Testing the correlations of four spins 1

Let Cᵢⱼ = ⟨Sᵢ·Sⱼ⟩, with ħ = 1. Does any state have these values?
  (a) C₁₂ = −0.6, C₁₃ = 0, C₁₄ = −1.4, C₂₃ = −1.1, C₂₄ = 0, C₃₄ = −0.6
  (b) C₁₂ = −1.3, C₁₃ = 0.1, C₁₄ = −0.8, C₂₃ = −0.8, C₂₄ = −0.1, C₃₄ = −1.3
  (c) C₁₂ = 0, C₁₃ = −2, C₁₄ = 0, C₂₃ = 0, C₂₄ = −1, C₃₄ = 0
  (d) C₁₂ = −0.5, C₁₃ = 0, C₁₄ = −2, C₂₃ = −1.2, C₂₄ = 0.2, C₃₄ = −0.7

(a) Each lies in a pair's range, [−2, 1]. The total spin S of a group fixes Σ Sᵢ·Sⱼ over its pairs at [S(S+1) − Σ s(s+1)]/2, and two groups with largest spins a ≥ b have a scalar product of at least −b(a + 1). So sums of C have floors, which the tables test on each group of sites.

For three sites, the sum over all pairs is at least (0 − 3·2)/2, at S = 0. The sum from each site in turn to the rest, such as C₁₂ + C₁₃, is at least (−1)·3.
sites | all pairs ≥ −3 | each site with the rest ≥ −3
1 2 3 | −1.7 | −0.6, −1.7, −1.1
1 2 4 | −2 | −2, −0.6, −1.4
1 3 4 | −2 | −1.4, −0.6, −2
2 3 4 | −1.7 | −1.1, −1.7, −0.6

For four sites, the sum over all pairs is at least (0 − 4·2)/2, at S = 0. The sum from each site in turn to the rest, such as C₁₂ + C₁₃ + C₁₄, is at least (−1)·4. The three ways of splitting them into two pairs give sums such as C₁₃ + C₁₄ + C₂₃ + C₂₄, of at least (−2)·3.
sites | all pairs ≥ −4 | each site with the rest ≥ −4 | two against two ≥ −6
1 2 3 4 | −3.7 | −2, −1.7, −1.7, −2 | −2.5, −3.7, −1.2

All pass, which alone proves nothing. They belong to the mixture of 40% (1,4)(2,3), 30% (1,4)↓₂↑₃ and 30% (1,2)(3,4), where (i,j) is a singlet and an arrow a fully polarized spin.

(b) Each lies in a pair's range, [−2, 1].

sites | all pairs ≥ −3 | each site with the rest ≥ −3
1 2 3 | −2 | −1.2, −2.1, −0.7
1 2 4 | −2.2 | −2.1, −1.4, −0.9
1 3 4 | −2 | −0.7, −1.2, −2.1
2 3 4 | −2.2 | −0.9, −2.1, −1.4

sites | all pairs ≥ −4 | each site with the rest ≥ −4 | two against two ≥ −6
1 2 3 4 | −4.2 | −2, −2.2, −2, −2.2 | −1.6, −4.2, −2.6

So no state has them: C₁₂ + C₁₃ + C₁₄ + C₂₃ + C₂₄ + C₃₄ = −1.3 + 0.1 − 0.8 − 0.8 − 0.1 − 1.3 = −4.2 is 5.0% beyond its floor.

(c) Each lies in a pair's range, [−2, 1].

sites | all pairs ≥ −3 | each site with the rest ≥ −3
1 2 3 | −2 | −2, 0, −2
1 2 4 | −1 | 0, −1, −1
1 3 4 | −2 | −2, −2, 0
2 3 4 | −1 | −1, 0, −1

sites | all pairs ≥ −4 | each site with the rest ≥ −4 | two against two ≥ −6
1 2 3 4 | −3 | −2, −1, −2, −1 | −3, 0, −3

All pass. They belong to the mixture of 60% (1,3)↑₂↓₄ and 40% (1,3)↓₂↑₄.

(d) Each lies in a pair's range, [−2, 1].

sites | all pairs ≥ −3 | each site with the rest ≥ −3
1 2 3 | −1.7 | −0.5, −1.7, −1.2
1 2 4 | −2.3 | −2.5, −0.3, −1.8
1 3 4 | −2.7 | −2, −0.7, −2.7
2 3 4 | −1.7 | −1, −1.9, −0.5

sites | all pairs ≥ −4 | each site with the rest ≥ −4 | two against two ≥ −6
1 2 3 4 | −4.2 | −2.5, −1.5, −1.9, −2.5 | −3, −4.4, −1

So no state has them: C₁₂ + C₁₃ + C₁₄ + C₂₃ + C₂₄ + C₃₄ = −0.5 − 2 − 1.2 + 0.2 − 0.7 = −4.2 is 5.0% beyond its floor.